A waveguide of width 2 with four bulges

x | 0 | 1 | 7 | 13 | 14 | 17 | 18 | 20 | 23 | 25 | 29
ceiling | 2 | 5 | 6 | 3 | 6 | 2 | 1 | 2 | 0 | −1 | −4
floor | 0 | 1 | 2 | 2 | 3 | 1 | 0 | −1 | −2 | −4 | −6

Two hard walls run straight between these heights, and level beyond them. Bound the eigenvalues λₙ of −∇² below the continuum.

Bounds are rounded outwards (lower ones down, upper ones up), and all levels with the potential V are rounded down. Gaps and percentages come from the printed numbers.

The continuum's edge is π²/4 = 2.467401. A cross-section of width w costs at least V = π²/w², so the lowest level of −f″ + Vf is a lower bound. Trial states f(x) times the local transverse ground state instead see W = V + (π²(a² + ab + b²)/3 + (a − b)²/4)/w², where a and b are the floor's and ceiling's slopes. So every level of −f″ + Wf is an upper bound (Born–Huang).

x | w | a, b | Ww²
0 to 1 | 2 to 4 | 1, 3 | 16π²/3 + 1 = 53.64
1 to 7 | 4 | 1/6, 1/6 | 37π²/36 = 10.14
7 to 13 | 4 to 1 | 0, −1/2 | 13π²/12 + 1/16 = 10.75
13 to 14 | 1 to 3 | 1, 3 | 16π²/3 + 1 = 53.64
14 to 17 | 3 to 1 | −2/3, −4/3 | 55π²/27 + 1/9 = 20.22
17 to 18 | 1 | −1, −1 | 2π² = 19.74
18 to 20 | 1 to 3 | −1/2, 1/2 | 13π²/12 + 1/4 = 10.94
20 to 23 | 3 to 2 | −1/3, −2/3 | 34π²/27 + 1/36 = 12.46
23 to 25 | 2 to 3 | −1, −1/2 | 19π²/12 + 1/16 = 15.69
25 to 29 | 3 to 2 | −1/2, −3/4 | 67π²/48 + 1/64 = 13.79

At the energy edge − κ², the solution that decays on the left starts with f′/f = κ. By Sturm, a level lies lower exactly if f has a node or ends with f′/f < −κ. In unit steps, integrate with each step's least V at κ = 1.4, and with its largest W at κ = 1.2. The integration carries unrounded values.

to x | w there | least V | f′/f | largest W | f′/f
1 | 4 | 0.617 | 0.640 | 13.409 | 3.516
2 | 4 | 0.617 | 0.461 | 0.634 | 0.605
3 | 4 | 0.617 | 0.392 | 0.634 | 0.088
4 | 4 | 0.617 | 0.361 | 0.634 | −0.332
5 | 4 | 0.617 | 0.346 | 0.634 | −1.278
6 | 4 | 0.617 | 0.339 | 0.634 | node
7 | 4 | 0.617 | 0.335 | 0.634 | –
8 | 7/2 | 0.617 | 0.333 | 0.878 | –
9 | 3 | 0.806 | 0.464 | 1.195 | –
10 | 5/2 | 1.097 | 0.690 | 1.721 | –
11 | 2 | 1.579 | 0.984 | 2.689 | –
12 | 3/2 | 2.467 | 1.371 | 4.780 | –
13 | 1 | 4.386 | 1.956 | 10.755 | –
14 | 3 | 1.097 | 0.927 | 53.638 | –
15 | 7/3 | 1.097 | 0.799 | 3.713 | –
16 | 5/3 | 1.813 | 1.102 | 7.278 | –
17 | 1 | 3.553 | 1.721 | 20.216 | –
18 | 1 | 9.870 | 3.056 | 19.739 | –
19 | 2 | 2.467 | 1.465 | 10.942 | –
20 | 3 | 1.097 | 0.878 | 2.736 | –
21 | 8/3 | 1.097 | 0.790 | 1.752 | –
22 | 7/3 | 1.388 | 0.914 | 2.288 | –
23 | 2 | 1.813 | 1.117 | 3.114 | –
24 | 5/2 | 1.579 | 1.045 | 3.922 | –
25 | 3 | 1.097 | 0.820 | 2.510 | –
26 | 11/4 | 1.097 | 0.779 | 1.824 | –
27 | 5/2 | 1.305 | 0.873 | 2.207 | –
28 | 9/4 | 1.579 | 1.013 | 2.724 | –
29 | 2 | 1.950 | 1.183 | 3.448 | –

The first ends above −1.4 with no node, so no level is below 0.5074. The second has a node, so λ₁ ≤ 1.028. These and finer steps give these levels, where with V only the first is a bound:

step | levels with V | with W
1 | 0.7045, 0.9572, 1.340, 1.401, 1.585, 1.787, 1.818, 2.071, 2.307 | 0.7869, 1.211, 1.792, 2.45878
1/4 | 0.7170, 1.001, 1.419, 1.525, 1.741, 1.908, 2.229, 2.241, 2.4301 | 0.7694, 1.147, 1.674, 2.218, 2.283, 2.285
1/32 | 0.7214, 1.016, 1.447, 1.564, 1.799, 1.948, 2.291, 2.3918, 2.46454 | 0.7654, 1.132, 1.646, 2.137, 2.223, 2.244

Cutting off a lead 1.5 widths down with a Robin wall of coefficient κ leaves a tail that costs at least its threshold minus κ². So λₙ is at least the smaller of that and the cut region's n-th level, which finite elements bound by Lehmann–Goerisch. The same functions, with tails that decay at the rate κ, give upper bounds. Binding is the edge minus the upper bound.

n | κ | lower | upper | binding/edge | gap/binding
1 | 1.307 | 0.758313 | 0.758314 | 69.3% | 5.9×10⁻⁵%
2 | 1.164 | 1.11055 | 1.11056 | 55.0% | 0.00074%
3 | 0.9261 | 1.60950 | 1.60951 | 34.8% | 0.0012%
4 | 0.6245 | 2.07728 | 2.07729 | 15.8% | 0.0026%
5 | 0.5555 | 2.15867 | 2.15868 | 12.5% | 0.0032%
6 | 0.5383 | 2.17748 | 2.17750 | 11.7% | 0.0069%

Neumann cuts at x = 0 and 29 leave level 7 at or above 2.670, so exactly six levels lie below the edge. Of the binding energies of the first six, in steps of 1/32, V gives 102%, 107%, 119%, 232%, 217% and 179%, and W gives 100%, 98%, 96%, 85%, 79% and 77%. The stepped V also has three spurious levels.